Order of two Bloch levels at Γ in a face-centred cubic lattice with space group F4̄3m

A particle in the infinite continuum has H = −∇² + V, with

V = 6 C₁ + 2.5 C₂
C₁ = cos x cos y cos z
C₂ = sin 3x sin y sin z + cyclic

Lengths are in units of a/2π and energies of (2πħ/a)²/2m, for a cube of side a. Reciprocal vectors G = (h, j, l) have integer entries that are all even or all odd, and |G|² = h² + j² + l².

At Bloch vector k = (0, 0, 0), sector A is even under (x, y, z) → (−z, y, −x) and (z, x, y). Sector B is odd under (−y, −x, z) and (y, −x, −z). Bound their lowest levels, E_A and E_B, and Δ = E_B − E_A. “+ cyclic” adds the two images, under x → y → z → x, of all the terms before it in its sum.

Bounds are rounded outwards (lower ones down, upper ones up). Percentages, and bounds on Δ for this V, come from the printed numbers.

Term by term V ≥ −(6×1 + 2.5×3) = −13.5, and subdividing the cell proves V ≥ v = −7.51.

Sector A has symmetrized waves of kinetic energy 0, 3, 3, …, of which eight are needed.

function | kinetic energy t | mean square
f₁ = 1 | 0 | 1
f₂ = cos x cos y cos z | 3 | 1/8
f₃ = cos 2x + cos 2y + cos 2z | 4 | 3/2
f₄ = cos(2x + 2y) + cos(2x − 2y) + cyclic | 8 | 3
f₅ = sin 3x sin y sin z + cyclic | 11 | 3/8
f₆ = cos 2x cos 2y cos 2z | 12 | 1/8
f₇ = sin 2x sin 2y sin 2z | 12 | 1/8
f₈ = sin 4x sin 2y sin 2z + cyclic | 24 | 3/8

C₁f₁ = f₂
C₂f₁ = f₅
Vf₁ = 6 f₂ + 2.5 f₅
C₁f₂ = (1/8) f₁ + (1/8) f₃ + (1/16) f₄ + (1/8) f₆
C₂f₂ = (3/8) f₇ + (1/8) f₈
Vf₂ = 0.75 f₁ + 0.75 f₃ + 0.375 f₄ + 0.75 f₆ + 0.9375 f₇ + 0.3125 f₈

So f₁ has energy θ = 0, and squared couplings (after normalization) w₂ = 6²/8 = 4.5 and w₅ = 2.5²×(3/8) = 2.34375. Orthogonal to f₁ and f₂, H ≥ t + v ≥ 3 − 7.51 = −4.51. So E = −4.68 is a lower bound if the Schur complement of H − E on f₁ and f₂ is nonnegative. Each other function lowers that by at most the product of its couplings over t + v − E, which leaves [[a, b], [b, c]], with
a = 4.68 − 2.34375/8.17 ≥ 4.393
c = 0.96 − 0.84375/1.17 − 0.421875/5.17 − (369/2048)/9.17 − (75/2048)/21.17 ≥ 0.135
b = 0.75
As a > 0 and ac ≥ b², E_A ≥ −4.68. From above, f₁ + u f₂ has energy (1.5 u + 0.375 u²)/(1 + 0.125 u²), and u = −1.5 gives E_A ≤ −1.09.

Sector B starts at t = 4, 8, 11, …, of which 13 are needed.

function | t | mean square
g₁ = cos 2x − cos 2y | 4 | 1
g₂ = cos 2x cos 2z − cos 2y cos 2z | 8 | 1/2
g₃ = cos 3x cos y cos z − cos x cos 3y cos z | 11 | 1/4
g₄ = sin 3x sin y sin z − sin x sin 3y sin z | 11 | 1/4
g₅ = cos 4x − cos 4y | 16 | 1
g₆ = sin 3x sin y sin 3z − sin x sin 3y sin 3z | 19 | 1/4
g₇ = cos 4x cos 2y − cos 2x cos 4y | 20 | 1/2
g₈ = cos 4x cos 2z − cos 4y cos 2z | 20 | 1/2
g₉ = cos 4x cos 2y cos 2z − cos 2x cos 4y cos 2z | 24 | 1/4
g₁₀ = sin 4x sin 2y sin 2z − sin 2x sin 4y sin 2z | 24 | 1/4
g₁₁ = sin 5x sin y sin z − sin x sin 5y sin z | 27 | 1/4
g₁₂ = sin 4x sin 2y sin 4z − sin 2x sin 4y sin 4z | 36 | 1/4
g₁₃ = sin 6x sin 2y sin 2z − sin 2x sin 6y sin 2z | 44 | 1/4

C₁g₁ = (1/2) g₃
C₂g₁ = (1/2) g₄ + (1/2) g₆ + (1/2) g₁₁
Vg₁ = 3 g₃ + 1.25 g₄ + 1.25 g₆ + 1.25 g₁₁
C₁g₃ = (1/8) g₁ + (1/8) g₂ + (1/8) g₅ + (1/8) g₇ + (1/8) g₈ + (1/8) g₉
C₂g₃ = (3/8) g₁₀ + (1/8) g₁₂ + (1/8) g₁₃
Vg₃ = 0.75 g₁ + 0.75 g₂ + 0.75 g₅ + 0.75 g₇ + 0.75 g₈ + 0.75 g₉ + 0.9375 g₁₀ + 0.3125 g₁₂ + 0.3125 g₁₃

Here θ = 4, and w₃ = 3²/4 = 2.25, w₄ = 1.25²/4 = 0.390625, w₆ = 1.25²/4 = 0.390625 and w₁₁ = 1.25²/4 = 0.390625. Keeping g₁ and g₃, with E = 0.37 below 8 − 7.51:
a = 3.63 − 0.390625/3.12 − 0.390625/11.12 − 0.390625/19.12 ≥ 3.449
c = 2.6575 − 0.28125/0.12 − 0.5625/8.12 − 0.5625/12.12 − (369/1024)/16.12 − (25/1024)/28.12 − (25/1024)/36.12 ≥ 0.174
b = 0.75
As a > 0 and ac ≥ b², E_B ≥ 0.37. From above, g₁ + u g₃ has energy (4 + 1.5 u + 2.75 u²)/(1 + 0.25 u²), and u = −0.41 gives E_B ≤ 3.70.

So far 1.46 ≤ Δ ≤ 8.38, which already puts A lower. Now let P project on a sector's n functions of least kinetic energy, listed above or not. Ritz's upper bound ignores the rest. Schur's lower bound keeps the couplings to them, but lowers V to −7.51 among them. Aronszajn's lowers W = V + 7.51 ≥ 0 to WP(PWP)⁻¹PW, and also bounds the second level, which Temple's inequality needs.

sector | n | Ritz (upper) | Schur | Aronszajn | Temple | (upper − best lower)/splitting | time
A | 1 | 0.00 | −5.39 | −4.85 | no bound | 92% | 5 ms
A | 3 | −1.09 | −4.77 | −3.78 | no bound | 51% | 4 ms
A | 7 | −1.643 | −1.745 | −1.737 | −1.940 | 1.8% | 6 ms
A | 19 | −1.69420 | −1.69503 | −1.69500 | −1.70292 | 0.015% | 8 ms
A | 43 | −1.6948812 | −1.6948824 | −1.6948823 | −1.6949061 | 2.1×10⁻⁵% | 9 ms
B | 1 | 4.00 | 0.48 | 0.48 | no bound | 67% | 4 ms
B | 4 | 3.64 | 3.51 | 3.52 | 3.34 | 2.3% | 5 ms
B | 10 | 3.592 | 3.559 | 3.559 | 3.464 | 0.63% | 5 ms
B | 24 | 3.56994 | 3.56955 | 3.56956 | 3.56670 | 0.0072% | 7 ms
B | 53 | 3.5696258 | 3.5696197 | 3.5696198 | 3.5695384 | 0.00011% | 13 ms

Hence 5.2645010 ≤ Δ ≤ 5.2645081, and A is lower. Among all the levels at this k (uncertified), E_A is band 1 and E_B is shared by bands 10 and 11.

First-order perturbation theory gives Δ = 4. Second order gives 0 − 4.5/3 − 2.34375/11 ≈ −1.7131 for A, which is provably too low, by about 0.35% of |Δ|. For B it gives 4 − 2.640625/7 − 0.390625/15 − 0.390625/23 ≈ 3.5797, which is provably too high, by about 0.19% of |Δ|.

With λV in place of V, the two unrounded second-order sums predict Δ ≈ 4 + 1.293 λ².

λ | predicted | certified Δ
−1 | 5.29 | [5.26, 5.27]
0.25 | 4.08 | [4.08, 4.09]
0.5 | 4.32 | [4.32, 4.33]
1 | 5.29 | [5.26, 5.27]
2 | 9.17 | [7.72, 7.73]
4 | 24.7 | [11.7, 11.8]